A lower bound worked in full for HBS⁻ with S–B–H at 165°, (3e, 3o)

The model geometry is Cs, with these bond lengths in Å: B–S 1.72; B–H 1.24. Angle: H–B–S 129°. From there the angle S–B–H is set to 165°. H is the Coulomb Hamiltonian of 3 electrons in the 3 natural orbitals of a ²A′ CASSCF/def2-SVP solution, with 10 inner orbitals (9 a′, 1 a″) kept full.

Orbitals (Cs labels; main atomic weights):
1 (a″): π(B–S); S 3p 77%, B 2p 23%
2 (a′): in-plane π*(B–S); B 2p 75%, S 3p 11%
3 (a″): π*(B–S); B 2p 69%, S 3p 23%

With E_pq = Σ_σ a†_pσ a_qσ, and leaving out the constant energy of the nuclei and inner orbitals, H = Σ h_pq E_pq + ½ Σ (pq|rs)(E_pq E_rs − δ_qr E_ps). The integrals below, rounded to whole millihartrees (mEh), define this finite model, whose lower bounds say nothing about the continuum. Those not related to them by permutation symmetry are zero.
h₁₁ = −796, h₂₂ = −536, h₃₃ = −511, h₁₃ = −26
(11|11) = 400, (22|22) = 380, (33|33) = 370, (11|22) = 275, (11|33) = 351, (22|33) = 317
(12|12) = 7, (13|13) = 86, (23|23) = 17
(11|13) = 54, (12|23) = −6, (13|22) = −40, (13|33) = 1

Enclose its lowest doublet energy E by a trial state and a certificate short enough to check.

Energy bounds are rounded outwards (lower ones down, upper ones up), and floors on eigenvalues and the certificate's constant are rounded down. Gaps come from the printed energies.

The determinant Φ with occupations |210⟩ has E₀ = 2h₁₁ + h₂₂ + (11|11) + 2(11|22) − (12|12) = −1185. These orthogonal functions have its spin:
E₃₁²Φ/2, with coupling to Φ (13|13) = 86, lies −2h₁₁ + 2h₃₃ − (11|11) + (33|33) − 2(11|22) + 2(22|33) + (12|12) − (23|23) = 614 above it
E₃₂E₂₁Φ, with squared norm 2 and coupling to Φ h₁₃ + (11|13) + (12|23) + (13|22) = −18
On Φ and these, H − E₀ has the lower triangle [0; 86, 614; −18, −53, 511]. The coefficients 1, −0.14, 0.02 give E ≤ −1185 − 12.2644/1.0204 ≤ −1197.01. Full CI, which is numerically exact, gives E ≤ −1197.125, so the correlation energy E₀ − E is 12.125 mEh.

On 3 electrons, H is a sum over pairs of K = (h + h′)/2 + v, where h and h′ act on the pair's two electrons and v is their repulsion. A doublet has on average 1.5 singlet and 1.5 triplet pairs. Each costs at least K's lowest eigenvalue for its spin (the D condition). The normalized pair 11 has 2×(−796)/2 + 400 = −396.0, and 12 has (−796 − 536)/2 + 275 ± 7. Here are K's blocks, as rounded lower triangles, each with a floor on its eigenvalues that was proved by exact elimination.
Singlet 11, 13, 22, 33: [−396.0; 58.0, −216.5; 7.0, −8.5, −156.0; 86.0, −17.0, 17.0, −141.0] ≥ −438.8
Singlet 12, 23: [−384.0; −59.0, −189.5] ≥ −400.5
Triplet 12, 23: [−398.0; 47.0, −223.5] ≥ −409.9
Triplet 13: −388.5
So E ≥ −1.5×438.8 − 1.5×409.9 ≥ −1273.1, a gap of 627% of the correlation energy.

Holes give the Q condition. The full shell has the Fock elements F₁₁ = −796 + 400 + 2×275 − 7 + 2×351 − 86 = 763, F₂₂ = −536 + 380 + 2×275 − 7 + 2×317 − 17 = 1004, F₃₃ = −511 + 370 + 2×351 − 86 + 2×317 − 17 = 1092 and F₁₃ = −45, and the energy tr(h + F) = 1016. Its 3 holes have −F for h and the same repulsion, and form 1.5 singlet and 1.5 triplet pairs.
Singlet 11, 13, 22, 33: [−363.0; 108.2, −490.5; 7.0, −8.5, −624.0; 86.0, 33.2, 17.0, −722.0] ≥ −743.9
Singlet 12, 23: [−601.5; −23.5, −714.0] ≥ −718.8
Triplet 12, 23: [−615.5; 11.5, −748.0] ≥ −749.0
Triplet 13: −662.5
So E ≥ 1016 − 1.5×743.9 − 1.5×749.0 ≥ −1223.4, a gap of 217%.

Subtracting squares first does better. Let γ_pq = ⟨E_pq⟩ and Γ_pq,rs = Σ_στ ⟨a†_pσ a†_qτ a_sτ a_rσ⟩ = Γ_qp,sr = Γ_rs,pq in a real state, so that ⟨H⟩ = Σ h_pq γ_pq + ½ Σ (pr|qs) Γ_pq,rs. ‖B‖² is ⟨B†B⟩ summed over any spin components, P†_pq = a†_p↑a†_q↓ + a†_q↑a†_p↓ (one term if p = q), and σ_pq = a†_p σ a_q with Pauli's matrices.
s₁ = ‖P†₁₃ + 0.86P†₁₁ + 0.12P†₃₃‖² = 2.754 − 1.7396γ₁₁ − 1.0144γ₃₃ − 1.96γ₁₃ + 0.3698Γ₁₁,₁₁ + Γ₁₃,₁₃ + Γ₁₃,₃₁ + 0.0072Γ₃₃,₃₃ + 1.72Γ₁₁,₁₃ + 0.1032Γ₁₁,₃₃ + 0.24Γ₁₃,₃₃
s₂ = ‖σ₁₃ − 0.25σ₃₃ − 0.14σ₃₁ + 0.04σ₂₂‖² = 0.0588γ₁₁ + 0.0048γ₂₂ + 3.1875γ₃₃ + 0.21γ₁₃ − 2.0392Γ₁₃,₁₃ − 1.0196Γ₁₃,₃₁ − 0.0048Γ₂₂,₂₂ + 0.02Γ₂₃,₂₃ + 0.04Γ₂₃,₃₂ − 0.1875Γ₃₃,₃₃ + 0.84Γ₁₁,₃₃ − 0.1376Γ₁₂,₂₃ − 0.0688Γ₁₂,₃₂ + 1.29Γ₁₃,₃₃
s₃ = ‖σ₃₃ + 0.24σ₁₃ − 0.03σ₃₁‖² = 0.0027γ₁₁ + 3.1728γ₃₃ − 0.18γ₁₃ − 0.117Γ₁₃,₁₃ − 0.0585Γ₁₃,₃₁ − 3Γ₃₃,₃₃ + 0.0432Γ₁₁,₃₃ − 1.26Γ₁₃,₃₃

In ⟨H⟩ − 110.6s₁ − 84.1s₂ − 2.8s₃, these coefficients change:
constant: −2.754×110.6 ≥ −304.6
γ₁₁: −796 + 1.7396×110.6 − 0.0588×84.1 − 0.0027×2.8 ≈ −608.55
γ₂₂: −536 − 0.0048×84.1 ≈ −536.4
γ₃₃: −511 + 1.0144×110.6 − 3.1875×84.1 − 3.1728×2.8 ≈ −675.76
γ₁₃: −52 + 1.96×110.6 − 0.21×84.1 + 0.18×2.8 ≈ 147.62
Γ₁₁,₁₁: 200 − 0.3698×110.6 ≈ 159.1
Γ₁₃,₁₃: 351 − 110.6 + 2.0392×84.1 + 0.117×2.8 ≈ 412.22
Γ₁₃,₃₁: 86 − 110.6 + 1.0196×84.1 + 0.0585×2.8 ≈ 61.31
Γ₂₂,₂₂: 190 + 0.0048×84.1 ≈ 190.4
Γ₂₃,₂₃: 317 − 0.02×84.1 ≈ 315.32
Γ₂₃,₃₂: 17 − 0.04×84.1 ≈ 13.64
Γ₃₃,₃₃: 185 − 0.0072×110.6 + 0.1875×84.1 + 3×2.8 ≈ 208.37
Γ₁₁,₁₃: 108 − 1.72×110.6 ≈ −82.23
Γ₁₁,₃₃: 86 − 0.1032×110.6 − 0.84×84.1 − 0.0432×2.8 ≈ 3.82
Γ₁₂,₂₃: −12 + 0.1376×84.1 ≈ −0.43
Γ₁₂,₃₂: −80 + 0.0688×84.1 ≈ −74.21
Γ₁₃,₃₃: 2 − 0.24×110.6 − 1.29×84.1 + 1.26×2.8 ≈ −129.51
Sharing each, unrounded, among its equal moments gives new integrals, and a new K.
Singlet 11, 13, 22, 33: [−290.35; −5.96, −168.62; 7.00, −8.49, −155.60; 3.82, −39.38, 17.00, −259.02] ≥ −291.05
Singlet 12, 23: [−290.48; −0.42, −277.13] ≥ −290.50
Triplet 12, 23: [−304.48; −0.01, −304.40] ≥ −304.49
Triplet 13: at least −291.25
So E ≥ −304.6 − 1.5×291.05 − 1.5×304.49 = −1197.91, a gap of 6.5%, and with the short trial state −1197.91 ≤ E ≤ −1197.01.

What each square buys, with the weights optimized afresh each time:
square | E ≥ with those up to it | E ≥ with all but it
s₁ | −1217.7 | −1270.3
s₂ | −1198.0 | −1211.2
s₃ | −1197.9 | −1198.0

A semidefinite program over all squares of aa, a†a† and a†a (DQG) certifies −1197.330 (a gap of 1.7%, in 0.05 s). Adding T1 and T2′, the sums of two squares of cubic operators whose three-electron terms cancel, gives −1197.126 (exact but for rounding).